⁴⁷Ca in the f7/2–p3/2–p1/2–f5/2 shell model with a Gaussian force

⁴⁷Ca is modelled as seven neutrons outside an inert ⁴⁰Ca core, in the finite basis of the orbits 0f7/2, 1p3/2, 1p1/2 and 0f5/2 at ε = 0, 2.1, 4 and 6.5 MeV. They interact only through the force v exp(−r₁₂²/(0.6 b)²), for oscillator orbitals of length b, with v = −48 MeV in spin singlets and 24 MeV in triplets. Bound the ground-state energy E, the lowest of 7,531 levels.

Bounds are rounded outwards (lower ones down, upper ones up). Gaps come from the printed numbers, and each set of other percentages is rounded to sum to 100%, counting any unlisted rest.

Some diagonal elements of the interaction V, in MeV:
f7/2–f7/2, J = 0, 2, 4, 6: −1.25, −0.25, −0.12, −0.06
f7/2–p3/2, J = 2…5: −0.49, 0.07, −0.15, 0.13
f7/2–p1/2, J = 3, 4: 0.13, −0.21
p3/2–p3/2, J = 0, 2: −0.98, −0.16
p3/2–p1/2, J = 1, 2: 0.17, −0.49
p1/2–p1/2, J = 0: −0.41
Between J = 0 pairs in f7/2, p3/2, p1/2, f5/2, V ≈ [−1.25, −0.50, −0.39, −1.40; −0.50, −0.98, −0.81, −0.47; −0.39, −0.81, −0.41, −0.29; −1.40, −0.47, −0.29, −0.84].

Average over all determinants of (f7/2)⁷. Pair counts times means of the unrounded V are 21·(−0.154) for f7/2–f7/2. With Σε = 0, this centroid gives E ≤ −3.23.

H is the sum over 21 pairs of V + (ε₁ + ε₂)/6, whose lowest eigenvalues are at least −2.273 (J = 0), −0.933 (J = 2), −0.477 (J = 4) and −0.316 (J = 0). So E ≥ 21·(−2.273) ≥ −47.74. By Sasaki's bound one pair state holds at most (7 − 1)/2 = 3 pairs, so filling the multiplets gives E ≥ 3·(−2.273) + 15·(−0.933) + 3·(−0.477) ≥ −22.25.

Minimizing ⟨H⟩ over two-body density matrices that obey necessary conditions gives a lower bound. Coupled to good angular momentum, the matrix has 94 entries. D, Q and G require ⟨O†O⟩ ≥ 0 for O = aa, a†a† and a†a, and T1 and T2 require ⟨O†O + OO†⟩ ≥ 0 for a†a†a† and a†a†a, in blocks labelled by the rank of O. Where a row's optimum clearly violates a block not yet imposed, one is named.
conditions | blocks, largest size | E ≥ | gap | violated eigenvalue | time
D | 7, 8 | −47.73 | 1485% | G(1): −2.8 | 40 ms
DQ | 14, 8 | −47.42 | 1474% | G(1): −2.5 | 60 ms
DG | 15, 13 | −4.50 | 29% | Q(2): −0.012 | 0.1 s
DQG | 22, 13 | −4.48 | 28% | T2(3/2): −0.024 | 0.1 s
+T1 | 31, 28 | −4.32 | 23% | T2(9/2): −0.010 | 0.2 s
+T2 | 41, 89 | −4.22 | 20% | – | 2 s
From above, Hartree–Fock (0.2 s) gives −3.27 and diagonalization (7,531 states, 0.3 s) gives −3.64. So −4.22 ≤ E ≤ −3.64 MeV, with the lower bound from the +T2 row, whose own certificate isn't printed. Gaps to that upper bound are shares of 2.97 MeV, the depth of V's lowest eigenvalue.

In the trial state, the DQG certificate's squares make up its gap of 0.84 MeV (G 89%, D 8%, Q 3%). Of its 8 G blocks, these matter most. Listed, from unrounded values, are the lowest eigenvalue at the DQ optimum, the MeV lost if the block is dropped, its squares' value in the trial state, and the main transitions in its leading square.
block | eigenvalue | loss | value | transitions
(1) | −2.50 | 2.5 | 0.35 | 72% f5/2→f7/2, 8% p1/2→p3/2, 8% f7/2→f7/2
(3) | −2.50 | 0.26 | 0.28 | 50% f5/2→f5/2, 15% f7/2→f7/2, 11% f5/2→p1/2
(2) | −2.08 | 0.057 | 0.03 | 47% f5/2→f7/2, 19% f5/2→p3/2, 11% p3/2→f7/2
(4) | −2.08 | 0.0051 | 0.01 | 78% f5/2→f7/2, 15% p1/2→f7/2

The orbits' occupations (uncertified), and the number of pairs in the fullest J = 0 state, with I the total spin:
optimum | f7/2 | p3/2 | p1/2 | f5/2 | pairs | ⟨I²⟩
DQ | 4.00 | 1.40 | 0.48 | 1.12 | 21.00 | −392.0
DQG | 6.80 | 0.11 | 0.03 | 0.07 | 1.32 | 0.03
+T1 | 6.63 | 0.26 | 0.04 | 0.07 | 1.41 | 0.2
+T2 | 6.65 | 0.25 | 0.03 | 0.07 | 1.44 | 0.2
Hartree–Fock | 6.99 | 0.003 | <0.001 | 0.004 | 0.75 | 15.8
diagonalization | 6.89 | 0.05 | 0.01 | 0.04 | 0.78 | 15.8
The +T2 optimum is still no state, as an odd number of nucleons has ⟨I²⟩ ≥ 3/4.

Neighbouring nuclei, with the same H, have these two lower bounds and upper bound:
nucleus | DQG | +T2 | E ≤
⁴⁵Ca | −3.43 | −3.39 | −2.62
⁴⁶Ca | −3.99 | −3.92 | −3.89
⁴⁷Ca | −4.48 | −4.22 | −3.64
⁴⁸Ca | −4.95 | −4.81 | −4.77
⁴⁹Ca | −3.87 | −3.46 | −3.17
Removing a neutron from ⁴⁷Ca changes E by −0.28 to 0.33 MeV. E(⁴⁶Ca) + E(⁴⁸Ca) − 2E(⁴⁷Ca) is between −1.45 and −0.22, so ⁴⁷Ca lies above its neighbours' mean.